Cutting a C₂₂H₁₆ hydrocarbon with four hexagons into fragments: lower bounds in the Hubbard model

The molecule is C₂₂H₁₆, with the SMILES C=Cc1cc2c3cccc(C=C)c3ccc2c2ccccc12. Its 22 carbons, numbered in that order, have one π orbital each, and the 25 bonds are 1–2–…–12, 13–14–…–22, 3–22, 5–16, 6–13, 10–13 and 17–22. The Hamiltonian is H = −t Σ hᵢⱼ + U Σ nᵢ↑nᵢ↓, where hᵢⱼ = Σσ (c†ᵢσ cⱼσ + h.c.) hops along a bond. Here t = 1 and U = 4, so energies are in units of t.

We bound E₀, the lowest energy of this finite lattice model with 22 π electrons, using interacting pieces of at most six atoms.

Bounds are rounded outwards (lower ones down, upper ones up), unless marked “about”. Gaps and percentages come from the printed numbers.

From above, the best determinant found, which breaks spin symmetry with |n↑ − n↓| up to 0.87, gives −11.516 and a matrix-product state of bond dimension 300 gives E₀ ≤ −14.127, with a hopping energy of −24.2. For a lower bound, put xᵢ = nᵢ − 1 and qᵢ = xᵢ²/2. Since Σxᵢ = 0, the on-site terms equal 4Σqᵢ. If H is cut into pieces, E₀ is at least the sum of their lowest eigenvalues, each taken over all electron numbers N and spins S (Anderson's bound).

Start with the stars (an atom and its neighbours). A piece that lies inside a larger one is dropped. Each term is shared equally among those of the 20 pieces that contain it. Like pieces share a row.

piece | how many | N, S | energy ≥
−h₁₂ − (1/2)h₂₃ + 4q₁ + 2q₂ + q₃ | 2 | 3, 1/2 | −1.1619
−(1/2)(h₂₃ + h₃₄ + h₃,₂₂) + 2q₂ + q₃ + q₂₂ + (4/3)q₄ | 2 | 4, 1 | −1.0720
−(1/2)(h₃₄ + h₄₅) + q₃ + q₅ + (4/3)q₄ | 1 | 3, 1/2 | −0.8558
−(1/2)(h₃,₂₂ + h₁₇,₂₂ + h₂₁,₂₂) + q₃ + q₁₇ + q₂₂ + (4/3)q₂₁ | 6 | 4, 1 | −1.1430
−(1/2)(h₆₇ + h₇₈) + q₆ + (4/3)(q₇ + q₈) | 6 | 3, 1/2 | −0.8247
−(1/2)(h₇₈ + h₈₉) + (4/3)(q₇ + q₈ + q₉) | 3 | 3, 1/2 | −0.7932

So E₀ ≥ −2×1.1619 − 2×1.0720 − 0.8558 − 6×1.1430 − 6×0.8247 − 3×0.7932 = −19.5094. The pieces' ground states disagree: ⟨h₆₇⟩ is 0.99 in {5, 6, 7, 13} but 1.32 in {6, 7, 8} (the trial state has 0.92), and ⟨q₃⟩ is 0.045 in {1, 2, 3} but 0.173 in {2, 3, 4, 22} (the trial state has 0.127). Moving a little of a term to the piece where it contributes the higher energy raises the sum.

The next table tunes the shares, then adds a free-electron piece that spans the whole graph (its minimum is −Σ|one-electron levels|), and then lets overlapping pieces trade terms Sᵢ·Sⱼ, xᵢxⱼ and longer hops that cancel in the sum. A linking piece is a bond that those rings miss, with its neighbours if that makes at most six.

pieces | how many | atoms in each | equal | tuned | free piece | trades | gap/hopping energy | seconds
bonds | 25 | 2 | −32.85 | −32.63 | −24.51 | −24.51 | 43% | 5.7
stars | 20 | 3–4 | −19.51 | −17.00 | −17.00 | −16.94 | 12% | 6.4
connected triples | 36 | 3 | −21.81 | −19.69 | −19.19 | −19.14 | 21% | 18
hexagons with linking pieces | 6 | 5–6 | −18.00 | −17.49 | −17.22 | −17.04 | 12% | 15
connected sets of four | 62 | 4 | −21.77 | −16.69 | −16.69 | −16.21 | 8.6% | 96
bonds with all their neighbours | 23 | 4–6 | −19.31 | −16.24 | −16.24 | −15.67 | 6.4% | 72

For the bonds with all their neighbours, the three steps remove 59%, 0% and 11% of the equal shares' gap. The stars end above the hexagons with linking pieces, although the latter have up to six atoms. Without the free piece, the tuned bonds do worse than simply dropping U, which gives about −30.09.

Here is a whole certificate on the hexagons with linking pieces, with the shares from the column “free piece” rounded. A piece's slack is its mean in the trial state less its bound.

piece | copies | N, S | energy ≥ | slack
−(h₁₂ + h₂₃) − 0.5h₃₄ − 0.6h₃,₂₂ + 4(q₁ + q₂) + 3.8q₃ − 0.1q₄ + q₂₂ | 1 | 5, 1/2 | −1.932 | 0.209
−0.5(h₃₄ + h₁₆,₁₇) − 0.2h₃,₂₂ − 0.8h₄₅ − 0.4h₅,₁₆ − 0.3h₁₇,₂₂ + 0.2q₃ + 4.1q₄ + 2.5q₅ + 2.2q₁₆ + 1.9q₁₇ + 0.8q₂₂ | 1 | 6, 0 | −1.636 | 0.612
−0.5h₅₆ − 0.3h₅,₁₆ − 0.6h₆,₁₃ − 0.9h₁₃,₁₄ − h₁₄,₁₅ − 0.8h₁₅,₁₆ + 1.5q₅ + 2.5q₆ + 2.4q₁₃ + 4(q₁₄ + q₁₅) + 1.8q₁₆ | 1 | 6, 0 | −2.577 | 0.651
−0.7h₆₇ − 0.1h₆,₁₃ − (h₇₈ + h₈₉) − 0.5h₉,₁₀ + 1.5q₆ + 4(q₇ + q₈) + 4.1q₉ − 0.1q₁₀ + 0.1q₁₃ | 1 | 6, 0 | −1.999 | 0.165
−0.5h₉,₁₀ − (h₁₀,₁₁ + h₁₁,₁₂) − 0.9h₁₀,₁₃ − 0.1q₉ + 4.1q₁₀ + 4(q₁₁ + q₁₂) + 1.5q₁₃ | 1 | 4, 0 or 6, 0 | −2.218 | 0.325
−0.8h₁₇,₁₈ − 0.4h₁₇,₂₂ − (h₁₈,₁₉ + h₁₉,₂₀ + h₂₀,₂₁) − 0.9h₂₁,₂₂ + 2.1q₁₇ + 4(q₁₈ + q₁₉ + q₂₀ + q₂₁) + 2.2q₂₂ | 1 | 6, 0 | −3.179 | 0.341
−0.2(h₃,₂₂ + h₄₅ + h₁₅,₁₆ + h₁₇,₁₈) − 0.5(h₅₆ + h₁₆,₁₇) − 0.3(h₅,₁₆ + h₆₇ + h₆,₁₃ + h₁₇,₂₂) − 0.1(h₁₀,₁₃ + h₁₃,₁₄ + h₂₁,₂₂) | 1 | free | −3.800 | 0.910

So E₀ ≥ −1.932 − 1.636 − 2.577 − 1.999 − 2.218 − 3.179 − 3.800 = −17.341. The slacks add up to 3.213, which is this certificate's gap up to rounding, and 28% of that lies in the free piece. The best entry in the table of all the cuts gives −15.67 ≤ E₀ ≤ −14.127.